Quantum Max Cut on a centred wheel with 5 spokes, with weights

On 6 qubits, hᵢⱼ = (1 − SWAPᵢⱼ)/2 projects on a singlet. Bound the top eigenvalue λ of Σ w hᵢⱼ over the 10 edges:
w = 3 on 1–6, 2–6, 3–6, 4–6, 5–6
w = 2 on 1–2, 1–5, 2–3, 3–4, 4–5

Bounds are rounded outwards (lower ones down, upper ones up). Percentages come from the printed bounds, and the share of λ that the matching achieves is rounded down.

Any state's score bounds λ from below. A maximum cut, {1,4,6} | {2,3,5}, misses 1–6, 2–3, 4–6, and scores 17/2 as a product state. Singlets on the matching 1–2, 3–6, 4–5 leave 1/4 on the other edges, and score 7 + 18/4 = 11.5.

From above, a star of d edges has Σh ≤ (d+1)/2, so the positive parts of 2⟨h⟩ − 1 form a fractional matching. Its dual, yᵢ + yⱼ ≥ w with y = 2 on {6} and 1 on {1…5}, gives λ ≤ (25 + 7)/2 = 16.

Squares of Hermitian operators are nonnegative, and expand by h² = h and {hᵢⱼ, hᵢₖ} = (hᵢⱼ + hᵢₖ − hⱼₖ)/2. Images are under the 10 symmetries generated by (2 5)(3 4) and (1 2 3 4 5).
  (7 − 4(h₁₂ + h₁₅ + h₁₆))² = 49 − 24(h₁₂ + h₁₅ + h₁₆) − 8(h₂₅ + h₂₆ + h₅₆), weight 3, 5 images
  (3 − 2(h₁₂ + h₁₆ + h₂₆))² = 9 − 6(h₁₂ + h₁₆ + h₂₆), weight 32, 5 images
The weighted sum is ≥ 0, with constant 5×3×49 + 5×32×9 = 2175. Dropping non-edges, each coefficient of −h should reach 168w:
  1–2, 1–5, 2–3, 3–4, 4–5: 2×3×24 + 32×6 = 336
  1–6, 2–6, 3–6, 4–6, 5–6: 3×24 + 2×3×8 + 2×32×6 = 504
So λ ≤ 2175/168 < 12.9465.

Diagonalization certifies 12.23606 ≤ λ ≤ 12.23607. Measured from the lower end, the stars are 31% off and these squares 5.8%. At level k of a hierarchy, a semidefinite program finds the best sum of squares of degree-k polynomials in Paulis or swaps:
  Pauli level 1 (3 moments): λ ≤ 14.6497, 20% off
  swap level 1 (10 moments): λ ≤ 12.3264, 0.74% off
  Pauli level 2 (10 moments): λ ≤ 12.2761, 0.33% off
  swap level 2 (13 moments): λ ≤ 12.23607, <0.001% off

Uncertified ⟨h⟩ at swap level 1 (in brackets, one of several top eigenstates, symmetrized), for one edge of each symmetry class: 0.63 (0.62) on 1–2, 0.40 (0.40) on 1–6.

Total spin 3 scores 0. For each lower total spin S, the top eigenvalue, and its bound from swap level 1 with ⟨hS²⟩ = S(S+1)⟨h⟩ imposed:
  S = 2, irrep [5,1], dimension 6 − 1 = 5: 9; bound 9.001
  S = 1, irrep [4,2], dimension 15 − 6 = 9: x/2 ≈ 11.118, where x² − 40x + 395 = 0; bound 11.119
  S = 0, irrep [3,3], dimension 20 − 15 = 5: x/2 ≈ 12.236, where x² − 40x + 380 = 0; bound 12.327
Only S = 0 has a bound reaching λ.

By the printed squares alone, the matching achieves 11.5/12.9465 ≥ 88.8% of λ.